An off-centre donor in a parabolic wire

The confinement has ω_x = 1 and ω_y = 1. In effective atomic units and without spin, H = ½p² + ½(x − 2)² + ½y² − 1/r. Enclose E, the lowest level with odd parity under y → −y and even parity under z → −z, in the 3D continuum.

Bounds, including intermediate ones, are rounded outwards (lower ones down, upper ones up), and each ε up to which W ≥ 0 is proved is rounded down. Gaps and percentages come from the printed numbers.

Expanded, H = H₀ − 1/r with H₀ = ½p² + ½ρ² − 2x + 2, where ρ² = x² + y². Its normal modes have Ω = 1 along x; Ω = 1 along y, with one quantum of 1 for the odd parity, and motion along z is free. So its spectrum in the sector starts at E₀ = 2.

Dropping the harmonic terms leaves the Coulomb level n = 2, so E ≥ −1/8. Giving 0.16p² to the attraction puts its level n = 2 at −0.125/0.32. Then H₀ − 0.16p² starts at 2·√0.68 ≥ 1.6492. Together, E ≥ 1.2585. From above, the trial function r e^(−λr) with nℓ, abs(m) = 2p, 1 has ⟨H⟩ = 0.5λ² − 0.5λ + 2 + 3/λ², and λ = 1.7 gives E ≤ 3.6331.

To prove E ≥ ε, show that H − ε has no negative eigenvalue. For a share t of the kinetic energy, write H − ε = [t(p² + λ²)/2 − 1/r] + W. The bracket is diagonal in the Sturmians, which are Coulomb functions with the common exponent λ and ⟨1/r⟩ = 1. Its entries are tλn − 1, with n = radial nodes + ℓ + 1, so only the first few are negative. If W ≥ 0, then W ≥ WP(PWP)⁻¹PW for any projector P (Aronszajn), and with P on a few Sturmians that leaves a finite matrix. For one function φ, with w = ⟨s, Wφ⟩ on each Sturmian s, the determinant changes sign, so that one negative eigenvalue is lifted, if ⟨φ, Wφ⟩ + Σw²/(tλn − 1) < 0. Sturmians left out of a table have w = 0.

Take t = 0.17, λ = 2.2 and ε = 1.41. Then H₀ − 0.085p² starts at 2·√0.83 ≥ 1.8220. That is at least ε + tλ²/2 = 1.8214, so W ≥ 0. For the single Sturmian φ with nℓ, abs(m) = 2p, 1,
  Wφ = [3.652/r − 1.83 + ½ρ² − 2x]φ.
The table has each operator's element between s and φ at λ = 1. By scaling, w is their sum with the weights −1.83/2.2 ≈ −0.83182, 0.5/2.2³ ≈ 0.046957 and −2/2.2² ≈ −0.41322, plus 3.652 for s = φ.
s (nℓ, abs(m)) | overlap | ρ² | x | w | tλn − 1 | w²/(tλn − 1)
2p, 1 | 2 | 12 | 0 | 2.552 | −0.252 | −25.84
3p, 1 | −1 | −18 | 0 | −0.01341 | 0.122 | 0.0015
3d, 2 | 0 | 0 | −3 | 1.240 | 0.122 | 12.60
4p, 1 | 0 | 18√10/5 | 0 | 0.5346 | 0.496 | 0.5762
4d, 2 | 0 | 0 | √6/2 | −0.5061 | 0.496 | 0.5164
4f, 1 | 0 | −8√15/5 | 0 | −0.2910 | 0.496 | 0.1707
5p, 1 | 0 | −6√5/5 | 0 | −0.1260 | 0.87 | 0.018
5f, 1 | 0 | 2√30/5 | 0 | 0.1029 | 0.87 | 0.012
The last column and ⟨φ, Wφ⟩ = 2.552 add up to −9.4 < 0. That lifts the bracket's only negative entry, so E ≥ 1.41.

Now P takes all Sturmians with n ≤ N. The upper bound is Rayleigh–Ritz's in the same shells, with its own λ, and both are checked in interval arithmetic.
N | functions | λ | t | lower | upper | gap/binding | seconds, given λ
2 | 1 | 2.1 | 0.18 | 1.41 | 3.7 | 6.6 | 0.01
3 | 3 | 2 | 0.153 | 1.52 | 2.55 | 2.9 | 0.02
4 | 7 | 2 | 0.14 | 1.574 | 2.08 | 1.4 | 0.02
6 | 22 | 2 | 0.128 | 1.611 | 1.76 | 0.43 | 0.03
8 | 50 | 2.5 | 0.089 | 1.625 | 1.677 | 0.15 | 0.03
11 | 125 | 3 | 0.064 | 1.6426 | 1.6549 | 0.035 | 0.07
15 | 308 | 3 | 0.063 | 1.6493 | 1.65109 | 0.0051 | 0.4
18 | 525 | 3 | 0.063 | 1.65027 | 1.65068 | 0.0012 | 1
The binding energy obeys 0.34932 ≤ E₀ − E ≤ 0.34973, and relative gaps use its lower end. The earlier lower bounds fall short of the best upper one by 508% (free atom), 112% (shared kinetic energy) and 69% (one-function projection).

Keeping only the lowest angular momenta, at N = 15 and the same λ, with t searched afresh:
max ℓ | its weight in ψ at N = 18 (uncertified) | lower | upper
1 | 0.2269 | 1.33 | 3.5
2 | 0.3375 | 1.50 | 2.45
3 | 0.2216 | 1.570 | 1.99
4 | 0.1163 | 1.602 | 1.80
5 | 0.0528 | 1.614 | 1.718

At N = 15 and λ = 3, a small t leaves more Sturmians with tλn < 1, and a large t makes W ≥ 0 fail sooner:
t | 1/(tλ) | W ≥ 0 is proved up to ε = | lower
0.006 | 55.6 | 1.9669 | none found
0.02 | 16.7 | 1.8898 | none found
0.03 | 11.1 | 1.8347 | 1.631
0.063 | 5.29 | 1.6524 | 1.6493
0.12 | 2.78 | 1.3361 | 1.336

The best Ritz function's moments (uncertified), with the first trial's in brackets, are ⟨1/r⟩ ≈ 0.408 (0.850), ⟨x²⟩ ≈ 4.02 (0.519), ⟨y²⟩ ≈ 1.45 (1.56), ⟨z²⟩ ≈ 2.75 (0.519) and ⟨x⟩ ≈ 1.87 (0).

Other levels, bounded the same way:
sector | level | lower | upper | level − E ≥ | ≤
even in y, even in z | 1 | 0.58963 | 0.59001 | −1.06105 | −1.06026

Varying the offset, which leaves E₀ the same:
offset | binding at least | at most
0.2 | 0.59520 | 0.59526
1.2 | 0.47171 | 0.47195
2 | 0.34932 | 0.34973
2.6 | 0.2831 | 0.2884